Casimir bounds for Mn₈Ni₆ as a ring of 14

Sites 1, 4, 6, 8, 11, 13 are Ni²⁺ (s = 1); sites 2, 3, 5, 7, 9, 10, 12, 14 are Mn²⁺ (s = 5/2). H = Σ J Sᵢ·Sⱼ over 14 bonds (model values, cm⁻¹):
J = 8 on 5–6, 6–7, 12–13, 13–14
J = 4 on 7–8, 8–9, 10–11, 11–12
J = 2 on 1–2, 1–14, 2–3, 3–4, 4–5
J = 1 on 9–10
Bound E₀, the lowest of its 1.2×10⁹ energies, by splitting H into solvable pieces.

Bounds, including those in the coupled state's steps, are rounded outwards (lower ones down, upper ones up). Gaps, the slack and its shares come from the printed numbers.

If H is a sum of pieces, E₀ is at least the sum of their lowest eigenvalues. S(A) sums the spins on the sites A, so S(A)² = Σ s(s+1) + 2Σ Sᵢ·Sⱼ. Two such spins of sizes a and b, coupled to c (written a ⊗ b → c), have S(A)·S(B) = [c(c+1) − a(a+1) − b(b+1)]/2. Images are under (1 4)(2 3)(5 14)(6 13)(7 12)(8 11)(9 10).

Minimizing each bond, E₀ ≥ −4×2×1×(5/2 + 1) − 2×(5/2)×(5/2 + 1) − 4×8×1×(5/2 + 1) − 4×4×1×(5/2 + 1) − (5/2)×(5/2 + 1) = −222.25. That would need S₁·S(2,14) = −2×3.5 = −7, below its minimum −6.

A star is a site with some of its neighbours. A linear program shares the couplings among stars:
  2 S₁·S(2,14) ≥ −2×1×(5 + 1) = −12; likewise S₄·S(3,5)
  8 S₆·S(5,7) ≥ −8×1×(5 + 1) = −48; likewise S₁₃·S(12,14)
  4 S₈·S(7,9) ≥ −4×1×(5 + 1) = −24; likewise S₁₁·S(10,12)
  2 S₂·S₃ ≥ −2×(5/2)×(5/2 + 1) = −17.5
  S₉·S₁₀ ≥ −(5/2)×(5/2 + 1) = −8.75
So E₀ ≥ −2×12 − 2×48 − 2×24 − 17.5 − 8.75 = −194.25.

Any state's mean energy bounds E₀ from above. A collinear state with 2, 4, 6, 8, 10, 12, 14 down satisfies every bond and gives −4×20 − 12.5 − 4×10 − 6.25 − 4×5 = −158.75. In a coupled state Sᵢ acts as gᵢS(A) (projection theorem), with g = 1 at first. Joining A to B adds the energy K times the product S(A)·S(B), where K = Σ J gᵢgⱼ over the bonds between them:
  Align S(5,7) to 5: g = 1/2.
  Align S(12,14) to 5: g = 1/2.
  S(12,14) with S₁₃, 5 ⊗ 1 → 4: product (20 − 30 − 2)/2 = −6, K = 2×8×(1/2) = 8, energy −48; g scales by (30 − 6)/20 = 6/5 and −1/5.
  S₁₀ with S(12,13,14), 5/2 ⊗ 4 → 13/2: product (48.75 − 8.75 − 20)/2 = 10, K = 0, energy 0; g scales by (8.75 + 10)/48.75 = 5/13 and 8/13.
  S(10,12,13,14) with S₁₁, 13/2 ⊗ 1 → 11/2: product (35.75 − 48.75 − 2)/2 = −7.5, K = 4×(5/13) + 4×(24/65) = 196/65, energy −294/13; g scales by (48.75 − 7.5)/35.75 = 15/13 and −2/13.
  S(5,7) with S₆, 5 ⊗ 1 → 4: product (20 − 30 − 2)/2 = −6, K = 2×8×(1/2) = 8, energy −48; g scales by (30 − 6)/20 = 6/5 and −1/5.
  S₂ with S(10…14), 5/2 ⊗ 11/2 → 8: product (72 − 8.75 − 35.75)/2 = 13.75, K = 0, energy 0; g scales by (8.75 + 13.75)/72 = 5/16 and 11/16.
  S(5,6,7) with S₉, 4 ⊗ 5/2 → 13/2: product (48.75 − 20 − 8.75)/2 = 10, K = 0, energy 0; g scales by (20 + 10)/48.75 = 8/13 and 5/13.
  S₁ with S(2,10…14), 1 ⊗ 8 → 7: product (56 − 2 − 72)/2 = −9, K = 2×(5/16) + 2×(99/338) = 1637/1352, energy < −10.897; g scales by (2 − 9)/56 = −1/8 and 9/8.
  S(5,6,7,9) with S₈, 13/2 ⊗ 1 → 11/2: product (35.75 − 48.75 − 2)/2 = −7.5, K = 4×(24/65) + 4×(5/13) = 196/65, energy −294/13; g scales by (48.75 − 7.5)/35.75 = 15/13 and −2/13.
  S(1,2,10…14) with S₄, 7 ⊗ 1 → 8: product (72 − 56 − 2)/2 = 7, K = 0, energy 0; g scales by (56 + 7)/72 = 7/8 and 1/8.
  S(1,2,4,10…14) with S₃, 8 ⊗ 5/2 → 11/2: product (35.75 − 72 − 8.75)/2 = −22.5, K = 2×(315/1024) + 2×(1/8) = 443/512, energy < −19.467; g scales by (72 − 22.5)/35.75 = 18/13 and −5/13.
  S(1,2,3,4,10…14) with S(5…9), 11/2 ⊗ 11/2 → 0: product (0 − 35.75 − 35.75)/2 = −35.75, K = 2×(9/52)×(72/169) + 1×(467775/1124864)×(75/169) > 0.33202, energy < −11.869.
So E₀ ≤ −2×48 − 2×294/13 − 10.897 − 19.467 − 11.869 < −183.46, with S = 0.

method | certified E₀ | relative gap to −188.72
14 bonds | ≥ −222.25 | 18%
+ 14 stars | ≥ −194.25 | 2.9%
+ mixtures of S(A)², S(B)², S(A)·S(B) on pairs, ≤ 6 connected sites, stars or bicliques (0.3 s) | ≥ −194.25 | 2.9%
SDP, ⟨O†O⟩ ≥ 0 for O linear in the spins (49 moments, <0.1 s) | ≥ −260.52 | 38%
SDP, O quadratic (2177 moments, 7 s) | ≥ −189.11 | 0.21%
collinear | ≤ −158.75 | 16%
coupled | ≤ −183.46 | 2.8%
matrix-product state (80 multiplets kept, S = 0, 3 s) | ≤ −188.72 | 0

Uncertified ⟨Sᵢ·Sⱼ⟩, averaged over images, in the matrix-product state (coupled state in brackets): −2.80 (−2.81) on 1–2, −2.93 (−2.64) on 1–14, −7.96 (−6.92) on 2–3, −2.99 (−3.00) on 5–6, −2.96 (−3.00) on 6–7, −2.93 (−2.77) on 7–8, −2.97 (−2.88) on 8–9, −7.46 (−6.60) on 9–10. The last split's slack, −188.72 + 194.25 = 5.53, divides among its pieces by how far their means in that state (from unrounded correlations) exceed their minima:
piece | mean | minimum | share with images
2 S₂·S₃ | −15.92 | −17.5 | 29%
S₉·S₁₀ | −7.46 | −8.75 | 23%
2 S₁·S(2,14) | −11.46 | −12 | 20%
4 S₈·S(7,9) | −23.60 | −24 | 14%
8 S₆·S(5,7) | −47.61 | −48 | 14%